Weighted clusters for the spin-1/2 ring-exchange model on the columnar dimer square lattice, J = (0.3, 1, 0.6), K = 0.5

Spins 1/2 sit on the infinite columnar dimer square lattice. Its 2D cell has two sites (A1, A2), and A2(−1,0) is A2 shifted by (−1,0) cells. Each cell's four bonds form three symmetry classes:
class 1, J₁ = 0.3: A1–A2 (making dimers)
class 2, J₂ = 1: A1–A2(−1,0) (making dimers)
class 3, J₃ = 0.6: A1–A1(0,1), A2–A2(0,1) (making chains)
H = Σ J Sᵢ·Sⱼ + K Σ R counts each bond once, with K = 0.5 and ħ = 1. Each cell has a term R on the ring A1–A1(0,1)–A2(−1,1)–A2(−1,0). It is the cyclic permutation of the four spins plus its inverse. Bound the ground-state energy per site, e.

Bounds are rounded outwards (lower ones down, upper ones up), and a tiny safety margin can shift even round values. Unless stated otherwise, gaps and percentages come from the printed numbers.

Let c₁, c₂, c₃ be the means of ⟨S·S⟩ over each class and r that of ⟨R⟩ over the rings. Then e = 0.15 c₁ + 0.5 c₂ + 0.6 c₃ + 0.25 r. One bond has S·S = −3/4, 1/4 at total spin 0, 1, with levels −0.225, 0.075 in class 1; −0.75, 0.25 in class 2; −0.45, 0.15 in class 3. R lies between −2 and 2. Term by term, e ≥ −(1/2) × 0.225 − (1/2) × 0.75 − 0.45 − (1/2) × 1 = −1.4375.

Any state bounds e from above. These repeat a unit along the given cell vectors, perhaps with commuting or disjoint gates on top, so that interval arithmetic can evaluate them on the infinite lattice.
optimized unit | repeated by | e ≤
four unentangled spins | (1,0) (0,2) | −0.3125 + 10⁻⁶
one 14-site cluster | (2,−3) (1,2) | −0.5565
one 16-site and one 8-site cluster joined by two 4-site gates | (2,−4) (1,4) | −0.5733

For Anderson's cluster bound, spread one cell's total couplings, 0.3 for c₁, 1 for c₂, 1.2 for c₃ and 0.5 for r, over the matching terms in a cluster, to make an operator W. Averaged over its symmetry copies, ⟨W⟩ = 2e in the ground state, so e ≥ λ/2 for its lowest eigenvalue λ. The weights can be tuned, and other terms added with weights that cancel over equivalent places, since neither changes that average. These are six of 43 clusters tried with tuned weights, each the best trade-off of bound and simplicity in its size range, except IV, picked as a weaker contrast:
I, A1 with its four neighbours and two further sites: A1, A2(−1,0), A2, A1(0,1), A1(0,−1), A2(−1,1), A2(−1,−1)
II, A1 with its four neighbours and four further sites: A1, A2(−1,0), A2, A1(0,1), A1(0,−1), A2(−1,1), A2(−1,−1), A1(0,2), A1(0,−2)
III, a square with seven of its eight neighbours: A1, A1(0,1), A2(−1,1), A2(−1,0), A1(−1,0), A1(−1,1), A1(0,−1), A2(−1,−1), A1(0,2), A2(−1,2), A2
IV, a class-1 bond with its six neighbours and four further sites: A1, A2, A1(1,0), A2(−1,0), A1(0,1), A1(0,−1), A2(0,1), A2(0,−1), A1(1,1), A1(1,−1), A2(−1,1), A2(−1,−1)
V, A1 with its four neighbours and eight further sites: A1, A2(−1,0), A2, A1(0,1), A1(0,−1), A2(−1,1), A2(−1,−1), A2(0,1), A2(0,−1), A1(0,2), A1(0,−2), A2(−1,2), A2(−1,−2)
VI, a class-2 bond with its six neighbours and eight further sites: A1, A2(−1,0), A2, A1(−1,0), A1(0,1), A1(0,−1), A2(−1,1), A2(−1,−1), A2(0,1), A2(0,−1), A1(−1,1), A1(−1,−1), A1(0,2), A1(0,−2), A2(−1,2), A2(−1,−2)

The table has certified lower bounds on e, with the number of free weights in brackets. The gap is from a row's best bound to the best trial state's energy, relative to 0.6358, that state's depth below the infinite-temperature energy 0.0625.
cluster | sites | bonds by class | equal weights | tuned weights | added pair terms | added four-site terms | gap | seconds
I | 7 | 1+3+4 | −0.7110 | −0.6870 (2) | −0.6869 (4) | −0.6869 (12) | 18% | 0.1
II | 9 | 1+3+6 | −0.7263 | −0.6801 (3) | −0.6655 (8) | −0.6553 (40) | 13% | 0.8
III | 11 | 3+4+7 | −0.7386 | −0.6522 (13) | −0.6509 (42) | not run | 12% | 4
IV | 12 | 3+6+8 | −0.6839 | −0.6820 (3) | −0.6812 (8) | −0.6790 (64) | 17% | 2
V | 13 | 3+5+10 | −0.6873 | −0.6290 (8) | −0.6254 (27) | not run | 8.2% | 4
VI | 16 | 6+5+12 | −0.7135 | −0.6247 (6) | −0.6211 (18) | not run | 7.5% | 30
On VI, tuned weights close 63% of the gap from −0.7135 and added pair terms 2.6%. The 11 sites of III beat the 12 of IV by 0.0281.

Number the sites of V from 1 to 13. Each row's terms share its weight evenly.
for | terms | equal weight | mean in a ground state of that W | tuned weight
c₁ | 1–3 | 0.1 | −0.092 | 0.11
c₁ | 4–8, 5–9 | 0.2 | −0.127 | 0.19
c₂ | 1–2 | 0.2 | −0.329 | 0.38
c₂ | 4–6, 5–7 | 0.4 | −0.113 | 0.5
c₂ | 10–12, 11–13 | 0.4 | −0.521 | 0.12
c₃ | 1–4, 1–5 | 0.24 | −0.162 | 0.47
c₃ | 2–6, 2–7 | 0.24 | −0.169 | 0.36
c₃ | 3–8, 3–9 | 0.24 | −0.476 | 0
c₃ | 4–10, 5–11 | 0.24 | −0.117 | 0.22
c₃ | 6–12, 7–13 | 0.24 | −0.128 | 0.15
r | 1–4–6–2, 5–1–2–7 | 0.25 | −1.559 | 0.34
r | 4–10–12–6, 11–5–7–13 | 0.25 | −1.513 | 0.16
Equal weights let c₃ be −0.476 on 3–8 but −0.117 on the equivalent 4–10. Tuning gives these two terms the weights 0 and 0.11, and both means become −0.177 in a mixture of the tuned W's lowest states. For total Sᶻ = 1/2, 3/2, 5/2, 7/2, 9/2, W's lowest levels are −1.2584, −1.2569, −1.2474, −1.1131, −0.9932, and no other sector goes below the least of them. With these rounded weights, interval Cholesky factorization proves W ≥ −1.2584, so e ≥ −0.6292. The table's −0.6290 comes from a separate certificate, with the weights tuned to seven decimals.

That optimum still tells apart operators that the lattice makes equivalent. Added terms equalize the sets (a), (b) and (c) in turn, each the best of up to four tried, using seven of the 19 further free weights.
set | added terms | mean just before its turn | weight
(a) | S·S on 2–8, 2–9 | 0.030 | 0.01
(a) | S·S on 3–6, 3–7 | −0.019 | 0.04
(a) | S·S on 8–12, 9–13 | −0.207 | −0.05
(b) | S·S on 1–8, 1–9 | 0.033 | −0.02
(b) | S·S on 3–4, 3–5 | 0.031 | 0.05
(b) | S·S on 8–10, 9–11 | −0.035 | −0.03
(c) | S·S on 1–6, 1–7 | 0.037 | −0.03
(c) | S·S on 2–4, 2–5 | 0.037 | −0.04
(c) | S·S on 4–12, 5–13 | 0.048 | 0.01
(c) | S·S on 6–10, 7–11 | 0.054 | 0.06
The twelve earlier weights are now 0.11, 0.19, 0.29, 0.51, 0.2, 0.36, 0.28, 0.01, 0.29, 0.26, 0.33, 0.17. With this rounding, W ≥ −1.2532, so e ≥ −0.6266, a gain of 0.0026. With unrounded weights, the three steps bring 70%, 19% and 11% of the gain. The table's −0.6254 comes from a separate certificate, with all 27 free weights tuned to seven decimals.

The best lower bound is the table's entry for VI with added pair terms, whose certificate isn't printed. So −0.6211 ≤ e ≤ −0.5733, which is 0.2608 to 0.3086 below the unentangled state's −0.3125. Diagonalizing 20 sites with periods (2,−2) (1,4) gives an uncertified −0.5931.
uncertified mean | optimum of cluster VI | best trial state | difference × coefficient in e
c₁ | −0.0927 | 0.0000 | 0.0139
c₂ | −0.2251 | −0.2435 | −0.0092
c₃ | −0.1717 | −0.1254 | 0.0278
r | −1.5664 | −1.5051 | 0.0153
The last column adds up to 0.0478, which is cluster VI's gap.

Retuning cluster V, without added terms, at other values of K gives these bounds, beside its uncertified means:
K | e ≥ | c₁ | c₂ | c₃ | r
−0.1 | −0.5340 | −0.13 | −0.59 | −0.26 | 1.27
0.1 | −0.4437 | −0.35 | −0.44 | −0.31 | 0.29
0.3 | −0.4915 | −0.32 | −0.29 | −0.23 | −1.06
0.7 | −0.7893 | −0.11 | −0.21 | −0.16 | −1.64
0.9 | −0.9552 | −0.09 | −0.20 | −0.15 | −1.67
1.3 | −1.2926 | −0.06 | −0.19 | −0.14 | −1.70
Used as a trial state at another K, the original ground state has energy e + (0.5 r)(K − 0.5), which can't be below that row's bound. Since e ≤ −0.5733, K = 1.3 gives r ≥ (−1.2926 + 0.5733)/0.4 ≥ −1.799 and K = 0.3 gives r ≤ (−0.4915 + 0.5733)/(−0.1) ≤ −0.818.